The order of 2 forms of C₃H₃NO, by two-sided energy bounds

A. Oxazole, C₃H₃NO, is the planar ring O–CH–N–CH–CH, numbered 1 to 5 in that order. The ring atoms lie on a circle in the yz plane, with z pointing from its centre to O1 and numbers increasing from +z towards +y, and outside bonds are radial. It has O1–C2 = 1.35, C2–N3 = 1.30, N3–C4 = 1.37, C4–C5 = 1.38, C5–O1 = 1.34 and C–H = 1.09 Å. Its state is the lowest ¹A′ in Cs, from π₁² π₂² π₃².
B. Isoxazole, C₃H₃NO, is the planar ring O–N–CH–CH–CH, numbered 1 to 5 in that order. The ring atoms lie on a circle in the yz plane, with z pointing from its centre to O1 and numbers increasing from +z towards +y, and outside bonds are radial. It has O1–N2 = 1.38, N2–C3 = 1.31, C3–C4 = 1.43, C4–C5 = 1.37, C5–O1 = 1.33 and C–H = 1.09 Å. Its state is the lowest ¹A′ in Cs, from π₁² π₂² π₃².

At each geometry Ĥ is the Coulomb Hamiltonian of 6 π electrons (30 more are frozen) in 5 orbitals: the highest occupied π orbitals of restricted Hartree–Fock in cc-pVDZ, and the virtual combinations that complete the STO-3G π space by largest overlap. Its rounded integrals define a finite-basis problem, not the continuum one. Bound the energy differences, in mEh, from k Lanczos steps on each Hartree–Fock (HF) determinant. Bounds are rounded outwards. Widths are taken from the printed bounds; other table entries, intermediate steps and diagnostics use unrounded values.

As exceptions, Ritz differences, bounds on differences and percentages based on them come from bounds that are already rounded.

Count each spectrum from its own HF energy (−244.641 Eh for A), so that the first Lanczos element is a₁ = 0. Later diagonal elements are a_k, and off-diagonal ones b_k. β is the second level rounded down, proved by an untimed Cholesky factorization of the whole matrix with its lowest state lifted. Percentages are the largest uncertified weights of excitations.
form | HF energy | states | second level | β | largest part of b₁² | b₁ | a₂ | b₂
A | 0 | 50 | 30% π₃ → π₅ | 271 | 19% π₂ π₃ → π₄ π₅ | 212.21 | 900.94 | 359.80
B | 40.61034 | 50 | 29% π₂ → π₄ | 260 | 16% π₂ π₃ → π₄ π₅ | 209.37 | 883.99 | 358.38

The lowest Ritz value U is an upper bound, and Temple's U − σ²/(β − U) a lower one. Lehmann's, the best from the same moments, is the lowest level after adding the diagonal element that makes β an eigenvalue. Take k = 2. For A, U = 900.94/2 − √(900.94²/4 + 212.21²) ≈ −47.48, with the residual σ = 359.80×47.48/√(212.21² + 47.48²) = 78.56, so Temple gives −47.48 − 78.56²/318.48 ≈ −66.9. Lehmann's extra element is 271 + 359.80²/(900.94 − 271 + 212.21²/271) = 433.6, which gives −64.0. For B, U = 883.99/2 − √(883.99²/4 + 209.37²) ≈ −47.08, with the residual σ = 358.38×47.08/√(209.37² + 47.08²) = 78.62, so Temple gives −47.08 − 78.62²/307.08 ≈ −67.3. Lehmann's extra element is 260 + 358.38²/(883.99 − 260 + 209.37²/260) = 422.0, which gives −64.1.

To enclose the difference between B and A (uncertified, 40.59), start from that of the HF energies, add a bound on the first one's correlation energy, and subtract the opposite bound on the second's. The correlation energies shown use Lehmann's bound:
k | ms | correlation, A | correlation, B | Ritz difference (no bound) | Temple | Lehmann | width/difference
1 | 0.3 | [−166.2, 0] | [−168.6, 0] | 40.6 | [−128.0, 206.9] | [−128.0, 206.9] | 8.3
2 | 0.5 | [−64.0, −47.4] | [−64.1, −47.0] | 41.0 | [20.7, 60.6] | [23.9, 57.7] | 0.83
3 | 0.7 | [−54.8, −51.8] | [−55.2, −51.6] | 40.81 | [35.8, 44.8] | [37.2, 43.9] | 0.17
4 | 0.9 | [−53.22, −52.70] | [−53.30, −52.58] | 40.73 | [39.74, 41.43] | [40.01, 41.26] | 0.031
6 | 1 | [−52.914, −52.901] | [−52.947, −52.908] | 40.60 | [40.528, 40.621] | [40.564, 40.617] | 0.0013

Against the uncertified −52.907 and −52.930, the printed upper bounds at k = 4 are off by 0.207 and 0.35, which cancel to 0.143 in their difference. In the enclosure they add, along with Lehmann's 0.313 and 0.37, to 1.24 before its own rounding. The first row to prove that B lies above A is k = 2.

form | largest weights (uncertified) | correlation, k = 6 | above A | kJ/mol | CCSD(T), kJ/mol
A | 94% RHF and 1.6% π₃² → π₄² | [−52.914, −52.901] | 0 | 0 | 0
B | 93% RHF and 1.4% π₃² → π₄² | [−52.947, −52.908] | [40.564, 40.617] | [106.50, 106.64] | 83.5

The last column, uncertified, correlates the valence electrons in all of cc-pVDZ. It puts B 22% below the middle of its interval, an effect of the small space that the bounds do not cover.